H₄³⁺ as an irregular cluster: a lower bound from the local energy of a combination of Slater functions

An electron moves around these fixed nuclei, with positions (x, y, z) in bohr:
  1: charge 1 at (2.2, 1.1, 1.2)
  2: charge 1 at (−0.1, 1.1, −1.7)
  3: charge 1 at (1.3, −2, −0.3)
  4: charge 1 at (−3.4, −0.1, 0.7)
E is the ground-state energy. In atomic units, without the constant repulsion between the nuclei, H = −∇²/2 + V, where V is the sum over the nuclei of −(charge)/(distance from the nucleus). Write Δ for ∇².
A variational calculation with many Gaussians gives E ≈ −1.3800 (computed). The task is to prove a lower bound without a basis set.

Terms that are alike share a coefficient, and are written as sums:
  Σ is over all the nuclei
  Σ_K is over the pair (1, 3), 3.6 apart
  Σ_L is over the pair (1, 2), 3.7 apart
  Σ_M is over the pair (2, 3), 3.7 apart
  Σ_N is over the pair (2, 4), 4.3 apart
  Σ_T is over the triple (1, 2, 3)
  Σ_U is over the triple (2, 3, 4)
Inside a sum, a, b and d are the electron's distances from the first, second and third nucleus. So |∇a| = 1 and Δa = 2/a, and c = ∇a·∇b is the cosine of the angle between the directions to the two nuclei. Also r² = x² + y² + z².

For a positive function P, which may have cusps but no kink across a surface, the local energy of φ = P is
  W = Hφ/φ = V − ΔP/(2P).
For any state ψ, integration by parts gives ⟨ψ|H − W|ψ⟩ = ∫|∇ψ − ψ∇φ/φ|²/2 ≥ 0, so E ≥ inf W (Barta's inequality). If P is a linear combination of fixed functions, W ≥ a given bound is one linear constraint on the coefficients for each point, so the best bound comes from linear programs, and needs no integrals. Only a few constraints are active. Adding a multiple of f to P changes W at the rate ((V − W)f − Δf/2)/P. The sum of these rates, weighted by the active constraints' Lagrange multipliers, is the rate at which the best bound starts to change, so it gives the coefficient's sign. The exception is an f that outgrows P far away, as a negative coefficient would then make P negative. Limits are for ε → 0⁺. Where W diverges, the constraint is that its leading coefficient is not negative, and the rates are those of that coefficient. The rates use the printed coefficients. Multipliers and optimized values are only computed. The multipliers add up to 1, apart from those where W diverges, and negligible ones are left out. “Proved” means that P > 0 and W ≥ the bound were verified for all configurations by interval arithmetic on boxes, with 1/r as a coordinate far away, and with each pole bounded through its coefficient. Proved bounds are rounded down, and the gaps and their percentages come from the bounds and E as printed.

Far away, W tends to −k²/2 if P falls off as exp(−kr), so the bound can only approach E if k ≤ √(−2E) ≈ 1.66. Start with equal orbitals on all the nuclei, P = Σ(exp(−1.4a)). At a nucleus, W has a pole with coefficient 1.4/P minus the charge. For one nucleus of each kind:
  nucleus 1: P ≈ 1.013, coefficient 0.382
  nucleus 2: P ≈ 1.014, coefficient 0.381
  nucleus 3: P ≈ 1.013, coefficient 0.382
  nucleus 4: P ≈ 1.004, coefficient 0.394
No pole is negative, and E ≥ −1.97 is proved, which leaves a gap of 0.59 to the computed E. W is lowest at (0.8, 0.1, −0.1), 2.1 from nucleus 2, which is constraint (1).

Each new term comes from a scan of simple ones, with exponents and constants sized from the variational calculation. Every candidate in turn is added, with all the coefficients roughly optimized, and is set aside if that fails or makes them very large. One of the rest is picked by how close its bound comes to the computed E, with a penalty for a long formula. The other candidates shown are sampled afterwards, favouring those that gain, but leaving out any that beat it or nearly tie. Pairs of the candidates shown are tried too, though some may be skipped. A pair is kept only if it looks clearly better than those tried that include the term picked and have no tiny coefficient. These tries are reported only when they are adopted.

Round 1. About 200 candidates are tried for a term βf, including these:
  f = r² exp(−1.4√(2 + r²)), Δf = (6 + 1.96r⁴/(2 + r²) + 1.4r⁴/((2 + r²)√(2 + r²)) − 9.8r²/√(2 + r²)) exp(−1.4√(2 + r²)). It outgrows P far away, so β ≥ 0.
  f = Σ_T((a + b + d) exp(−0.47a − 0.47b − 0.47d)).
  f = Σ_M(exp(−1.4a − 0.7b)), Δf = Σ_M((−2.8/a − 1.4/b + 2.45 + 1.96c) exp(−1.4a − 0.7b)).
  f = Σ_M((a + b)² exp(−0.7a − 0.7b)), Δf = Σ_M((4(a + b)/a − 1.4(a + b)²/a + 4(a + b)/b − 1.4(a + b)²/b + 4(1 + c) − 5.6(1 + c)(a + b) + 0.98(1 + c)(a + b)²) exp(−0.7a − 0.7b)). It outgrows P far away, so β ≥ 0.
  f = Σ_N(exp(−0.7a − 1.4b)), Δf = Σ_N((−1.4/a − 2.8/b + 2.45 + 1.96c) exp(−0.7a − 1.4b)).
  f = Σ_M((b² − a²) exp(−2b)), Δf = Σ_M((4a²/b − 12b − 4a² + 8ac + 4b²) exp(−2b)).
With all the coefficients optimized again:
  f | rate at (1) | best β | bound
  r² exp(−1.4√(2 + r²)) | −0.69 | no gain (meaning under about 1% of what is left to gain)
  Σ_T((a + b + d) exp(−0.47a − 0.47b − 0.47d)) | 1.6 | 2.2 | −1.62
  Σ_M(exp(−1.4a − 0.7b)) | 0.045 | 3.8 | −1.91
  Σ_M((a + b)² exp(−0.7a − 0.7b)) | 3.5 | 0.25 | −1.67
  Σ_N(exp(−0.7a − 1.4b)) | −0.0018 | no gain
  Σ_M((b² − a²) exp(−2b)) | 1.1 | 0.029 | −1.94
Keep Σ_T((a + b + d) exp(−0.47a − 0.47b − 0.47d)), so that P = Σ(exp(−1.4a)) + β Σ_T((a + b + d) exp(−0.47a − 0.47b − 0.47d)).
With β = 2, E ≥ −1.63 is proved, which leaves a gap of 0.25.

Round 2. About 200 candidates are tried for a term γf, including these:
  f = Σ_M(exp(−0.7a − 0.7b)/(a + b)), Δf = Σ_M((−1.4/(a(a + b)) − 1.4/(b(a + b)) + 0.98(1 + c)/(a + b) − 2/(a(a + b)²) − 2/(b(a + b)²) + 2.8(1 + c)/(a + b)² + 4(1 + c)/(a + b)³) exp(−0.7a − 0.7b)).
  f = Σ_N(exp(−a − b)), Δf = Σ_N((−2/a − 2/b + 2 + 2c) exp(−a − b)).
  f = x² exp(−2√(5 + r²)), Δf = (2 + 4r²x²/(5 + r²) + 2r²x²/((5 + r²)√(5 + r²)) − 14x²/√(5 + r²)) exp(−2√(5 + r²)).
  f = Σ_K(ab exp(−0.7a − 0.7b)), Δf = Σ_K((2a/b + 2b/a − 1.4a(2 + c) − 1.4b(2 + c) + 2c + 0.98ab(1 + c)) exp(−0.7a − 0.7b)). It outgrows P far away, so γ ≥ 0.
  f = Σ_U(exp(−0.47a − 0.47b − 0.47d)).
With all the coefficients optimized again:
  f | best γ | bound
  Σ_M(exp(−0.7a − 0.7b)/(a + b)) | −2.7 | −1.618
  Σ_N(exp(−a − b)) | 6.1 | −1.536
  x² exp(−2√(5 + r²)) | 1.9 | −1.550
  Σ_K(ab exp(−0.7a − 0.7b)) | no gain
  Σ_U(exp(−0.47a − 0.47b − 0.47d)) | 3.8 | −1.515
Keep Σ_U(exp(−0.47a − 0.47b − 0.47d)), so that P = Σ(exp(−1.4a)) + β Σ_T((a + b + d) exp(−0.47a − 0.47b − 0.47d)) + γ Σ_U(exp(−0.47a − 0.47b − 0.47d)).
With γ = 4 and β = 1, E ≥ −1.516 is proved, which leaves a gap of 0.14.
At the optimum, the active constraints are:
  (1) (0.3, 0.9, −1), 0.83 from nucleus 2: multiplier 0.95
  (2) (1.6, 0.6, 0.7), 0.93 from nucleus 1: multiplier 0.05

Round 3. So far k = 1.4. Try other values in P = Σ(exp(−ka)) + β Σ_T((a + b + d) exp(−ka/3 − kb/3 − kd/3)) + γ Σ_U(exp(−ka/3 − kb/3 − kd/3)), with k/3 rounded up to two digits, optimizing the coefficients for each:
  k = 1.1: −1.646
  k = 1.3: −1.536
  k = 1.4: −1.515
  k = 1.5: −1.502
  k = 1.6: −1.575
Keep k = 1.5, so that P = Σ(exp(−1.5a)) + β Σ_T((a + b + d) exp(−0.5a − 0.5b − 0.5d)) + γ Σ_U(exp(−0.5a − 0.5b − 0.5d)).
With γ = 7 and β = 1.5, E ≥ −1.504 is proved, which leaves a gap of 0.12.

So far, P = Σ(exp(−1.5a)) + 1.5 Σ_T((a + b + d) exp(−0.5a − 0.5b − 0.5d)) + 7 Σ_U(exp(−0.5a − 0.5b − 0.5d))
gives E ≥ −1.504. The gap is 9.0% of the binding energy, −E.

The search went further. Those steps are left out, as each gained little or was not proved, but they did lead to a better bound. The best one proved is E ≥ −1.493, which leaves a gap of 0.11, and comes from
  P = Σ(exp(−1.5a)) + 1.6 Σ_T((a + b + d) exp(−0.5a − 0.5b − 0.5d)) + 9 Σ_U(exp(−0.5a − 0.5b − 0.5d)) + 0.1 Σ_L((a − b)² exp(−0.75a − 0.75b)).